Building Bazley's bound for ¹Σ⁺ and ³Σ⁺ in LiHeH⁴⁺ (line with spacings R and 2R, R = 1.25 bohr)

Two electrons move in the continuum around fixed nuclei: Li, He and H lie on a line in that order, with spacings R and 2R, where R = 1.25. In atomic units Ĥ = h₁ + h₂ + 1/r₁₂, with h = −∇²/2 − 3/r_Li − 2/r_He − 1/r_H. Energies omit the nuclear repulsion, 6/1.25 + 2/2.5 + 3/3.75 = 6.4. The point group is C∞v, of whose rotations about the z axis only multiples of 45° are used to sort the states. In each of the sectors ¹Σ⁺ (totally symmetric) and ³Σ⁺, the levels are E₀ ≤ E₁ ≤ …, with each multiplet counted once. Which configurations carry the lower bound on E₀?

Bounds are rounded outwards (lower ones down, upper ones up). Gaps and percentages come from the printed numbers.

The states of h below −0.85 are counted by the eigenvalues above 1 of its Birman–Schwinger kernel. Expanding that in 1950 Sturmians, with a bound on the rest, shows that eigenvalue number 31 is at most 0.986, so there are only 30: 10×σ + 6×π + 3×δ + φ. Gaussian orbitals |i⟩ approximate those, and 3×σ + 2×π more, marked °, allow for correlation. Bounds on their residuals prove h ≥ Σ eᵢ|i⟩⟨i| − 0.85(1 − P), where P projects on all 37. These are the main ones used below, with their radius about the centre of charge, their mean inverse distance from each kind of centre (which shows where they sit) and their e:

orbital | √⟨r²⟩ | ⟨1/r_Li⟩ | ⟨1/r_He⟩ | ⟨1/r_H⟩ | e
1σ | 1.10 | 2.86 | 0.93 | 0.28 | −6.458
2σ | 0.864 | 1.08 | 2.10 | 0.38 | −4.411
3σ | 2.15 | 0.64 | 0.62 | 0.49 | −2.348
4σ | 2.3 | 0.66 | 0.54 | 0.64 | −2.184
5σ | 2.2 | 0.67 | 0.75 | 0.31 | −1.868
6σ | 2.8 | 0.48 | 0.55 | 0.82 | −1.563
7σ | 3.8 | 0.38 | 0.36 | 0.27 | −1.242
11σ° | 2.1 | 1.54 | 1.72 | 0.32 | −0.510
12σ° | 2.3 | 1.25 | 1.05 | 0.37 | −0.462
13σ° | 2.2 | 1.99 | 1.15 | 0.35 | −0.145

Without repulsion a configuration has its bare energy, the sum of its e. A state with an electron outside P is only known to lie above −6.458 − 0.85 = −7.308, a ceiling on every bound from these orbitals. Bazley's projection restores part of the repulsion: by Cauchy–Schwarz, 1/r₁₂ is at least the operator that is (Q r₁₂ Q)⁻¹ on a set Q of configurations and 0 elsewhere, so that replacement lowers every level. A bound is set either by an eigenvalue of the matrix inside Q or by something left outside. Q starts from the lowest configuration. Each later step adds the lowest one outside if that holds the bound down, and otherwise the one that gains most at that step. The first few give a certificate: with their bare energies D on a diagonal and a rounded matrix M ≥ Q r₁₂ Q, completing squares in D + M⁻¹ − x leaves as many negative ones as there are eigenvalues below x. That is done with the exact M⁻¹ and shown rounded, without terms under 0.0005, and rounding M and x can leave it a little below the table's row for the same configurations. The conclusions use each table's last row, and not these short certificates.

¹Σ⁺ has 13·14/2 (σ⊗σ) + 8·9/2 (π⊗π) + 3·4/2 (δ⊗δ) + 1·2/2 (φ⊗φ) = 134 configurations. From above, 256 correlated Gaussians give −11.3226, which leaves 1.5934 to recover from bare (1σ)².

added to Q | its bare energy | bound set by | E₀ ≥ | recovered
(1σ)² | −6.458 − 6.458 = −12.916 | Q's matrix | −11.628 | 80.8%
1σ 2σ | −6.458 − 4.411 = −10.869 | Q's matrix | −11.602 | 82.5%
1σ 4σ | −6.458 − 2.184 = −8.642 | Q's matrix | −11.590 | 83.2%
1σ 3σ | −6.458 − 2.348 = −8.806 | Q's matrix | −11.574 | 84.2%
1σ 11σ° | −6.458 − 0.510 = −6.968 | Q's matrix | −11.562 | 85.0%
1σ 13σ° | −6.458 − 0.145 = −6.603 | Q's matrix | −11.547 | 85.9%
1σ 7σ | −6.458 − 1.242 = −7.700 | Q's matrix | −11.535 | 86.7%
all 134 |  | Q's matrix | −11.435 | 92.9%

For the first three, with x = −11.593:

rows of M | rows of M⁻¹, to four decimals | diagonal of D + M⁻¹ − x
0.778  −0.200  −0.129 | 1.3612  0.2377  0.0887 | 0.0382
−0.200  1.210  −0.173 | 0.2377  0.8764  0.0746 | 1.6004
−0.129  −0.173  2.442 | 0.0887  0.0746  0.4195 | 3.3705

The quadratic form is about 3.370(v₃ + 0.026v₁ + 0.022v₂)² + 1.599(v₂ + 0.147v₁)² + 0.0011v₁². Outside Q nothing is below (2σ)² at −8.822, so E₀ ≥ −11.593, against the table's −11.590.

³Σ⁺ has 13·12/2 (σ⊗σ) + 8·7/2 (π⊗π) + 3·2/2 (δ⊗δ) = 109 configurations. From above, 256 correlated Gaussians give −10.0919, which leaves 0.7771 to recover from bare 1σ 2σ.

added to Q | its bare energy | bound set by | E₀ ≥ | recovered
1σ 2σ | −6.458 − 4.411 = −10.869 | Q's matrix | −10.170 | 89.9%
2σ 3σ | −4.411 − 2.348 = −6.759 | Q's matrix | −10.163 | 90.9%
2σ 12σ° | −4.411 − 0.462 = −4.873 | Q's matrix | −10.157 | 91.6%
1σ 3σ | −6.458 − 2.348 = −8.806 | Q's matrix | −10.152 | 92.3%
1σ 6σ | −6.458 − 1.563 = −8.021 | Q's matrix | −10.147 | 92.9%
2σ 5σ | −4.411 − 1.868 = −6.279 | Q's matrix | −10.142 | 93.6%
1σ 13σ° | −6.458 − 0.145 = −6.603 | Q's matrix | −10.137 | 94.2%
all 109 |  | Q's matrix | −10.108 | 97.9%

For the first three, with x = −10.158:

rows of M | rows of M⁻¹, to four decimals | diagonal of D + M⁻¹ − x
1.431  −0.193  −0.150 | 0.7135  0.0651  0.0562 | 0.0025
−0.193  2.208  −0.109 | 0.0651  0.4600  0.0295 | 3.8590
−0.150  −0.109  2.030 | 0.0562  0.0295  0.4983 | 5.7833

The quadratic form is about 5.783(v₃ + 0.010v₁ + 0.005v₂)² + 3.859(v₂ + 0.017v₁)² + 0.0009v₁². Outside Q nothing is below 1σ 3σ at −8.806, so E₀ ≥ −10.158, against the table's −10.157.

Taking out of the full Q every configuration with an orbital of one symmetry lowers the bounds by:

orbitals | ¹Σ⁺ | ³Σ⁺
σ | 1.481 (to bare (1σ)²) | 0.761 (to bare 1σ 2σ)
π | 0.034 | 0.005
δ | under 0.001 | under 0.001
φ | under 0.001 | unused

The full bounds took 44 s. In the vector that attains each (uncertified), the slack comes from the projected repulsion and from replacing h by e. Those two parts reach from the unrounded bound up to that vector's own true energy, and so need not add up to the gap to the Gaussians' upper bound. That gap is also given relative to the ionization energy (the ion's ground energy, from a separate trial function, less this level's upper bound: −6.454 + 11.322 = 4.868 for ¹Σ⁺, −6.454 + 10.091 = 3.637 for ³Σ⁺).

sector | leading weights | true − projected repulsion | ⟨h₁ + h₂⟩ − bare | gap
¹Σ⁺ | (1σ)² 0.959, 1σ 2σ 0.030, 1σ 3σ 0.0023 | 1.4848 − 1.3679 = 0.1169 | 0.0125 | 0.1124 (2.3%)
³Σ⁺ | 1σ 2σ 0.994, 1σ 3σ 0.0016, 1σ 6σ 0.00086 | 0.7538 − 0.7445 = 0.0093 | 0.0080 | 0.0161 (0.44%)